Ising model on the spinel cation lattice, with J₁, J₂, J₄, J₅ and h

The infinite spinel cation lattice has sites (1,1,−3), (3,−1,−1) of type A and (0,0,0), (2,2,0), (2,0,2), (0,2,2) of type B, repeated with periods (4,4,0), (4,0,4) and (0,4,4), with metric R² = x² + y² + z². Each site has a spin σ = ±1, and H = Σ J σᵢσⱼ − Σ h σᵢ, counting each pair once, with couplings labelled by symmetry class.

class | R² | example | pairs per site
1 | 8 | (0,0,0) to (2,2,0), B–B | 2
2 | 11 | (−3,1,1) to (0,0,0), A–B | 4
4 | 24 | (0,0,0) to (4,−2,2), B–B | 4
5 | 27 | (5,1,1) to (0,0,0), A–B | 4

Bound the ground-state energy per site, E₀, for (J₁, J₂, J₄, J₅, h) = (8, 1, 1, 1, 7), (12, 5, 12, 8, 187) and (6, 3, 2, −2, 29).

With spatial averages M = ⟨σ⟩ and C = ⟨σᵢσⱼ⟩, the energy per site is E = 2J₁C₁ + 4J₂C₂ + 4J₄C₄ + 4J₅C₅ − (1/3)hM_A − (2/3)hM_B. An inequality that holds in every state of a small cluster can be averaged over all the cluster's symmetry images. That makes it a linear constraint on these moments in any configuration, periodic or not. Below, a, b, c, … are the values on a cluster's sites, in order, and brackets give the classes of their pairs. Each step adds a constraint that the last optimum violates, and minimizes E again. The steps were picked from a wider search, with the final certificate known.

For (8, 1, 1, 1, 7), E = −(7/3)M_A − (14/3)M_B + 16C₁ + 4C₂ + 4C₄ + 4C₅. Term by term, E ≥ −35 at the moments (M_A, M_B, C₁, C₂, C₄, C₅) = (1, 1, −1, −1, −1, −1).
On the pair a (0,0,0), b (−3,1,1) [types BA; in class 2], L₁ = ⟨(1−a)(1−b)⟩ = 1 − M_A − M_B + C₂ ≥ 0. It was −2 at the last optimum; now linear programming gives E ≥ −91/3 at (−1, 1, −1, −1, −1, −1).
On (0,0,0), (4,−2,2) [types BB; in class 4], L₂ = ⟨(1−a)(1−b)⟩ = 1 − 2M_B + C₄ ≥ 0. It was −2; now E ≥ −28 at (0, 0, −1, −1, −1, −1).
On the equilateral triangle a (0,0,0), b (2,2,0), c (2,0,2) [types BBB; all pairs in class 1], ⟨(a+b+c)²⟩ = 3 + 6C₁ ≥ 1, as the sum is odd, so L₃ = 1 + 3C₁ ≥ 0. It was −2; now E ≥ −52/3 at (0, 0, −1/3, −1, −1, −1).
On (0,0,0), (5,1,1), (0,2,2) [types BAB; ac in class 1; ab, bc in 5], (a+b+c)² ≥ 1 gives L₄ = 1 + C₁ + 2C₅ ≥ 0. It was −4/3; now E ≥ −44/3 at (0, 0, −1/3, −1, −1, −1/3).
On (−4,2,−2), (0,0,0), (−2,4,2) [types BBB; all pairs in class 4], (a+b+c)² ≥ 1 gives L₅ = 1 + 3C₄ ≥ 0. It was −2; now E ≥ −115/9 at (−1/3, 1/3, −1/3, −1, −1/3, −1/3).
On (0,0,0), (−3,1,1), (−2,4,2) [types BAB; ab, bc in 2; ac in 4], (a+b+c)² ≥ 1 gives L₆ = 1 + 2C₂ + C₄ ≥ 0. It was −4/3; now E ≥ −35/3 at (1/3, 1/3, −1/3, −1/3, −1/3, −1/3).
On the tetrahedron a (0,0,0), b (2,2,0), c (−3,1,1), d (2,0,2) [types BBAB; ab, ad, bd in 1; ac in 2; bc, cd in 5], ⟨(a+b+c+d−1)²⟩ = 5 − 2M_A − 6M_B + 6C₁ + 2C₂ + 4C₅ ≥ 1, so L₇ = 2 − M_A − 3M_B + 3C₁ + C₂ + 2C₅ ≥ 0. It was −4/3; now E ≥ −91/9 at (1, −1/3, −1/3, −1/3, −1/3, −1/3).
On the regular tetrahedron a (0,0,0), b (2,2,0), c (2,0,2), d (0,2,2) [types BBBB; all pairs in class 1], ⟨(a+b+c+d+1)²⟩ = 5 + 8M_B + 12C₁ ≥ 1, so L₈ = 1 + 2M_B + 3C₁ ≥ 0. It was −2/3; now E ≥ −86/9 at (2/3, 0, −1/3, −1/3, −1/3, 0).
On a (0,−2,−2), b (3,−1,−1), c (0,0,0), d (2,2,0), e (2,0,2) [types BABBB; ac, cd, ce, de in 1; ab, bc, bd, be in 2; ad, ae in 4], ⟨(a+b+c+d+e)²⟩ = 5 + 8C₁ + 8C₂ + 4C₄ ≥ 1, so L₉ = 1 + 2C₁ + 2C₂ + C₄ ≥ 0. It was −2/3; now E ≥ −9 at (1, 0, −1/3, 0, −1/3, 0).
The certificate is E + 9 = 2L₃ + L₅ + 2L₇ + (2/3)L₈ + L₉ + (1/3)(1 − M_A), in which no term is negative. From above, a search of periodic cells suggests σ = −1 only where z ≡ 2 mod 4 (6-site cell). Per cell 8 of 12, 12 of 24, 16 of 24 and 12 of 24 pairs are antiparallel, which matches the optimum, so E₀ = −9.
Relative to the ordering energy (a uniformly random configuration’s energy minus this one’s), 9, the gap went 289%, 237%, 211%, 93%, 63%, 42%, 30%, 12%, 6.2%, 0, and dropping one constraint reopens it to 14% (L₃), 22% (L₅), 23% (L₇), 3.3% (L₈) or 6.2% (L₉). For general couplings the multipliers are (2J₁ − 4J₂ − 13J₅ + h)/3 on L₃, (4J₄ + J₅ − 2J₂)/3 on L₅, 2J₅ on L₇, (9J₅ − h)/3 on L₈, 2J₂ − J₅ on L₉ and (h − 6J₅)/3 on (1 − M_A). Varying h alone, the proof holds for 6 ≤ h ≤ 9.

For (12, 5, 12, 8, 187), E = −(187/3)M_A − (374/3)M_B + 24C₁ + 20C₂ + 48C₄ + 32C₅. With L₁ to L₉, E ≥ −127 at (1, 1, 1, 1, 1, −1).
On (0,0,0), (5,1,1) [types BA; in class 5], L₁₀ = ⟨(1−a)(1−b)⟩ = 1 − M_A − M_B + C₅ ≥ 0. It was −2; now E ≥ −995/9 at (1, 1/3, −1/3, 1/3, −1/3, 1/3).
On the tetrahedron a (−2,−2,0), b (0,0,0), c (2,0,2), d (0,2,2) [types BBBB; ab, bc, bd, cd in 1; ac, ad in 4], ⟨(a+b+c+d−1)²⟩ = 5 − 8M_B + 8C₁ + 4C₄ ≥ 1, so L₁₁ = 1 − 2M_B + 2C₁ + C₄ ≥ 0. It was −2/3; now E ≥ −923/9 at (1, 1/3, 0, 1/3, −1/3, 1/3).
On a (0,−2,−2), b (6,0,−2), c (4,2,−2), d (6,−2,0), e (0,0,0), f (2,2,0), g (4,−2,2) [types BBBBBBB; ae, bc, bd, cf, dg, ef in 1; af, bf, bg, cd, ce, eg, fg in 4; ac, ag, cg, df in a further class 6′, with R² = 32; ab, ad, be, de in a further class 7, with R² = 40], ⟨(2b+c+d+e+f+2g−a−2)²⟩ = 17 − 28M_B + 14C₁ + 22C₄ ≥ 1, so L₁₂ = 8 − 14M_B + 7C₁ + 11C₄ ≥ 0. It was −1/3; now E ≥ −1219/12 at (1, 3/8, 0, 3/8, −1/4, 3/8).
On a (−2,0,−2), b (−4,2,−2), c (−2,−2,0), d (0,0,0), e (2,2,0), f (0,2,2), g (−2,4,2) [types BBBBBBB], add these lines, whose means follow the arrows:
  −(b + g) − 2(a + c + d + e + f) → −12M_B
  ac + ad + cd + de + df + ef → 6C₁
  ae + af + bc + bd + bg + cf + dg + eg → 8C₄
Over 2⁷ states the least sum is −6, so L₁₃ = 3 − 6M_B + 3C₁ + 4C₄ ≥ 0. It was −1/4; now E ≥ −899/9 at (1, 1/3, 1/9, 1/3, −1/3, 1/3).
The certificate is E + 899/9 = 20L₁ + (37/3)L₂ + (11/9)L₅ + 32L₁₀ + 8L₁₃ + (31/3)(1 − M_A). Take σ = −1 only where z ≡ 0 mod 6 (18-site cell). Per cell 16 of 36, 24 of 72, 48 of 72 and 24 of 72 pairs are antiparallel, which matches the optimum, so E₀ = −899/9.
Relative to the ordering energy, 899/9, the gap went 27%, 11%, 2.7%, 1.7%, 0, and dropping one constraint reopens it to 19% (L₁), 11% (L₂), 0.98% (L₅), 27% (L₁₀) or 1.7% (L₁₃). For general couplings the multipliers are 4J₂ on L₁, (h − 6J₁ − 6J₂ − 6J₅)/3 on L₂, (6J₂ + 12J₄ + 6J₅ − 2J₁ − h)/9 on L₅, 4J₅ on L₁₀, 2J₁/3 on L₁₃ and (h − 12J₂ − 12J₅)/3 on (1 − M_A). Varying J₂ alone, the proof holds for 19/6 ≤ J₂ ≤ 91/12. Below 19/6 the structure is beaten by σ = −1 only where x − y + z ≡ 4 mod 8 (6-site cell), with moments (1, 1/2, 0, 1/2, 0, 1/2).

For (6, 3, 2, −2, 29), E = −(29/3)M_A − (58/3)M_B + 12C₁ + 12C₂ + 8C₄ − 8C₅. With L₁ to L₁₃, E ≥ −73/3 at (1, 0, −1/3, 0, −1/3, 1).
On the sites of L₄, (a−b+c)² ≥ 1 gives L₁₄ = 1 + C₁ − 2C₅ ≥ 0. It was −4/3; now E ≥ −179/9 at (5/9, 2/9, −1/9, −2/9, −1/3, 4/9).
On a (−2,0,−2), b (−4,2,−2), c (−1,3,−1), d (−2,−2,0), e (0,0,0), f (2,2,0), g (−4,4,0), k (−3,1,1), l (2,0,2), m (0,2,2), o (−2,4,2), p (−1,−1,3), r (−2,2,4) [types BBABBBBABBBAB], add:
  −k − 4c − 6p → −11M_A
  −(a + o) − 2(b + d + g + r) − 3f − 4l − 6(e + m) → −29M_B
  2(ef + el + em + fl + fm + lm) + de + mr → 14C₁
  2(cf + ep + lp + mp) + ac + bk + ce + cm + co + dp + gk + pr − (ek + km) → 14C₂
  af + ag + am + bd + be + bo + dl + dm + eo + er + fo + gm + gr + lr → 14C₄
  −(ap + cd + cr + op) − 2kl − 3fk → −9C₅
Over 2¹³ states the least sum is −23, so L₁₅ = 23 − 11M_A − 29M_B + 14C₁ + 14C₂ + 14C₄ − 9C₅ ≥ 0. It was −26/9; now E ≥ −4234/225 at (74/75, 0, −1/3, −1/75, −23/75, 1/3).
On a (1,1,−3), b (0,−2,−2), c (−2,0,−2), d (3,−1,−1), e (−1,3,−1), f (−2,−2,0), g (0,0,0), k (2,2,0), l (1,−3,1), m (−3,1,1), o (2,0,2), p (0,2,2), r (−1,−1,3) [types ABBAABBBAABBA], add:
  −8(a + d + e + l + m + r) → −48M_A
  −8(b + c + f + k + o + p) − 12g → −60M_B
  6(bg + cg + fg + gk + go + gp) + 3(bc + bf + cf + ko + kp + op) → 54C₁
  3(ab + ac + bl + cm + dk + do + ek + ep + fl + fm + or + pr) + 2(ak + bd + ce + fr + lo + mp) → 48C₂
  3(bk + bo + ck + cp + fo + fp) → 18C₄
  −3(ao + ap + be + br + cd + cr + df + ef + kl + km + lp + mo) → −36C₅
Over 2¹³ states the least sum is −72, so L₁₆ = 12 − 8M_A − 10M_B + 9C₁ + 8C₂ + 3C₄ − 6C₅ ≥ 0. It was −48/25; now E ≥ −2039/111 at (0, 1/2, −6/37, −1/2, 12/37, 31/74).
On the sites of L₁₅, add:
  −4(k + p) − 8c → −16M_A
  −2(d + r) − 4(a + b + f + g + l + o) − 8(e + m) → −44M_B
  2(ef + el + em + fl + fm + lm) + de + mr → 14C₁
  2(ac + ak + bk + ce + cf + cm + co + ep + gk + ko + lp + mp) + bc + cg + dp + pr → 28C₂
  2(ag + am + be + bo + eo + gm) + af + bd + dl + dm + er + fo + gr + lr → 20C₄
  −(ap + cd + cr + op) − 2(fk + kl) → −8C₅
  2ck − 2kp → 0, in a further class 3, with R² = 12
Over 2¹³ states the least sum is −30, so L₁₇ = 15 − 8M_A − 22M_B + 7C₁ + 14C₂ + 10C₄ − 4C₅ ≥ 0. It was −95/37; now E ≥ −28567/1620 at (79/108, 17/90, −13/90, 41/540, −1/3, 77/180).
On a (0,−4,−4), b (−4,0,−4), c (1,1,−3), d (0,−2,−2), e (−2,0,−2), f (3,−1,−1), g (−1,3,−1), k (−4,−4,0), l (−2,−2,0), m (0,0,0), o (2,2,0), p (4,4,0), r (1,−3,1), s (−3,1,1), t (2,0,2), u (0,2,2), v (−1,−1,3), w (4,0,4), β (0,4,4) [types BBABBAABBBBBAABBABB], add:
  −6(c + f + g + r + s + v) → −36M_A
  −2(a + b + k + p + w + β) − 12(d + e + l + m + o + t + u) → −96M_B
  9(de + dl + el + ot + ou + tu) + 6(dm + em + lm + mo + mt + mu) + 2(ad + be + kl + op + tw + uβ) → 102C₁
  3(cd + ce + dr + es + fo + ft + go + gu + lr + ls + tv + uv) → 36C₂
  3(do + dt + eo + eu + lt + lu) + 2(ae + al + bd + bl + dk + ek + ow + oβ + pt + pu + tβ + uw) → 42C₄
  −3(ct + cu + dg + dv + ef + ev + fl + gl + or + os + ru + st) → −36C₅
Over 2¹⁹ states the least sum is −84, so L₁₈ = 14 − 6M_A − 16M_B + 17C₁ + 6C₂ + 7C₄ − 6C₅ ≥ 0. It was −14/45; now E ≥ −6979/396 at (95/132, 1/2, −1/22, 29/132, 1/11, 21/44).
On a cluster of 19 sites, optimized weights (not listed), checked on all 2¹⁹ states, give L₁₉ = 106 − 54M_A − 136M_B + 99C₁ + 78C₂ + 45C₄ − 42C₅ ≥ 0. It was −46/11; now E ≥ −46652/2649 at (674/883, 223/883, −83/883, 106/883, −225/883, 400/883).
The certificate is E + 46652/2649 = (16363/31788)L₁₄ + (371/1766)L₁₅ + (4580/7947)L₁₆ + (8641/31788)L₁₇ + (4327/63576)L₁₈ + (191/63576)L₁₉. Take σ = −1 only where x − y + z ≡ 4 mod 8 (6-site cell). Per cell 6 of 12, 6 of 24, 12 of 24 and 6 of 24 pairs are antiparallel, and the moments are (1, 1/2, 0, 1/2, 0, 1/2), so −46652/2649 ≤ E₀ ≤ −52/3. The gap, (8641/31788)·1 + (191/63576)·2 = 736/2649, comes from L₁₇ = 1 and L₁₉ = 2. The search did not close it.
Relative to the ordering energy, 52/3, the gap went 40%, 15%, 8.6%, 6.0%, 1.7%, 1.7%, 1.6%, and dropping one constraint widens it to 4.5% (L₁₄), 2.2% (L₁₅), 4.6% (L₁₆), 3.9% (L₁₇), 1.7% (L₁₈) or 1.7% (L₁₉).

The searches whose results were kept took 5 s.